Temple's bound for an excited level of Li₂H₆¹¹⁺ as a bicapped trigonal antiprism

Nuclei 1–3 (charge 1) are at height z = 0.25, 0.3 from the z axis, at azimuths 0°, 120° and 240°; nuclei 4–6 (charge 1) are at height z = −0.25, 0.3 from the z axis, at azimuths 60°, 180° and 300°; nucleus 7 (charge 3) is at (0,0,0.75); nucleus 8 (charge 3) is at (0,0,−0.75). They are held fixed. An electron in ℝ³, at distances r₁, …, r₈ from them, has H = −½Δ − 1/r₁ − … − 1/r₆ − 3/r₇ − 3/r₈ in atomic units. We enclose the lowest level E that transforms like z under D₃d, about the centroid, from a trial function's mean ⟨H⟩ and variance σ².

Bounds are rounded outwards (lower ones down, upper ones up), and gaps come from the printed numbers. Each basis's ⟨H⟩ and Eckart's numerator are rounded up, and ρ and Eckart's denominator down.

The point group D₃d makes the sites within {1–6} and {7,8} equivalent. The distances, which the sums use unrounded, are
site | to 1 | to 2 | to 3 | to 4 | to 5 | to 6 | to 7 | to 8 | others' charge/distance, summed
1 | 0 | 0.520 | 0.520 | 0.583 | 0.781 | 0.583 | 0.583 | 1.04 | 16.6
7 | 0.583 | 0.583 | 0.583 | 1.04 | 1.04 | 1.04 | 0 | 1.5 | 10.0

All trial functions below have E's symmetry. If ρ is at most the next level of that symmetry, then ⟨(H−E)(H−ρ)⟩ ≥ 0, so E ≥ ⟨H⟩ − σ²/(ρ − ⟨H⟩) once ⟨H⟩ < ρ. Birman–Schwinger with N Sturmian shells on each of the 8 sites and a bounded tail certifies these floors under the first three such levels:
N | lowest | second | third | time
2 | −18.9 | −12.2 | −10.3 | 30 ms
4 | −15.1 | −7.51 | −6.83 | 30 ms
6 | −14.7 | −6.85 | −6.00 | 50 ms
8 | −14.6 | −6.78 | −5.74 | 0.1 s
12 | −14.5 | −6.76 | −5.62 | 0.6 s
17 | −14.45 | −6.756 | −5.581 | 4.3 s
So take ρ = −6.76.

As a first trial function u, add up
2e^(−1.5rᵢ²) + 3e^(−8rᵢ²) for i = 1–3, and its negative for i = 4–6;
e^(−1.5rᵢ²) + 10e^(−8rᵢ²) + 4e^(−50rᵢ²) for i = 7, and its negative for i = 8.
With T = −½Δ and V = T − H, normalized u has ⟨T⟩ = 6.39, ⟨V⟩ = 20.61, ‖Tu‖² = 100.0, 2⟨Tu,Vu⟩ = 387.2 and ⟨V²⟩ = 511.5. So ⟨H⟩ is in [−14.23, −14.22] and σ² = ‖Hu‖² − ⟨H⟩² ≈ 100.0 − 387.2 + 511.5 − 202.2, from unrounded integrals, is at most 22.2, which gives E ≥ −14.23 − 22.2/7.46 ≥ −17.3.

Now give each site Gaussians with exponents 0.15×2.5ʲ, j = 0–32 for s, 0–16 for p, 0–7 for d and 2–5 for f, and keep their combinations of that symmetry; the interval integrals take 52 s. Temple uses the Ritz vector, and Lehmann's bound is Temple's maximized over the basis, which grows in j or in angular momentum, whichever gives the smaller σ². The split is the percentage of σ² within 0.03 of a site, from 0.03 to 0.3, and beyond 0.3 (uncertified).
basis | size | ⟨H⟩ | σ² ≤ | split | Temple | Lehmann | its gap/(−E)
s, j≤4 | 10 | −14.09 | 31.3 | 38/52/10 | −18.4 | −16.3 | 15%
s, j≤7 | 16 | −14.35 | 17.2 | 77/16/7 | −16.7 | −15.7 | 9.4%
s, j≤11 | 24 | −14.358 | 5.00 | 58/19/23 | −15.02 | −14.78 | 2.9%
s, j≤16 | 34 | −14.358 | 2.52 | 16/38/46 | −14.69 | −14.48 | 0.85%
sp, j≤16 | 85 | −14.4293 | 0.359 | 82/12/6 | −14.477 | −14.472 | 0.30%
sp, j≤21 | 95 | −14.42937 | 0.0975 | 33/46/21 | −14.4421 | −14.4373 | 0.055%
spd, j≤21 | 127 | −14.43028 | 0.0311 | 95/4/1 | −14.4344 | −14.4342 | 0.027%
spd, j≤26 | 137 | −14.430289 | 0.00501 | 66/24/10 | −14.43095 | −14.43082 | 0.0037%
spd, j≤32 | 149 | −14.430289 | 0.00221 | 23/55/22 | −14.43058 | −14.43046 | 0.0012%
spdf, j≤32 | 173 | −14.4302977 | 0.000383 | 55/21/24 | −14.430348 | −14.430343 | 0.00031%
In the last row Temple's bound is 0.000383/7.67 ≈ 5.0×10⁻⁵ under ⟨H⟩, and beats the Sturmian floor −14.45.

Raising the top exponent from 3.4×10⁷ to 3.3×10⁹ divides σ² by 6.2 and lifts Temple's bound by 0.0035, while the unrounded ⟨H⟩ moves by less than 10⁻⁹. A missing cusp costs variance in proportion to (charge × ψ)² at the site. The best ψ has |ψ| = 0.66 at {1–6} and |ψ| = 2.3 at {7,8}, which, counting every site, predicts shares of 3% and 97%; within 0.03 of the sites, the row spd, j≤21 has 3% and 97%. In the row s, j≤16, Lehmann's vector cuts Temple's error, measured from −14.4302977, 5.2-fold although only 75% of it is the wanted state; 25% is the last row's second Ritz state, at −6.75.

Leaving out some of the 173 functions moves the two unrounded bounds as follows:
left out | ⟨H⟩ rises by | Lehmann falls by
j>11 | 2.9×10⁻⁵ | 0.30
exponents up to 0.375 | 5.6×10⁻⁸ | 5.4×10⁻⁷
p | 0.00084 | 0.0036
d | 0.00016 | 0.0012
f | 8.2×10⁻⁶ | 0.00012
those on {1–6} | 0.014 | 0.011
those on {7,8} | 0.17 | 1.4

With ρ = −12.2 from N = 2, Temple's last gap would be 0.00017 in place of 5.0×10⁻⁵. Lehmann's method with two levels under ρ = −5.59 gives E ≥ −14.430337. Its floor for the second level of this symmetry, with the second Ritz value, puts that level in [−6.75454, −6.75441], which is [7.67575, 7.67593] above E. By Eckart's inequality, at most (⟨H⟩ − E)/(ρ − E) ≤ 4.0×10⁻⁵/7.67 ≤ 5.3×10⁻⁶ of the last Ritz vector's squared norm lies outside the true state. Altogether −14.430337 ≤ E ≤ −14.4302977.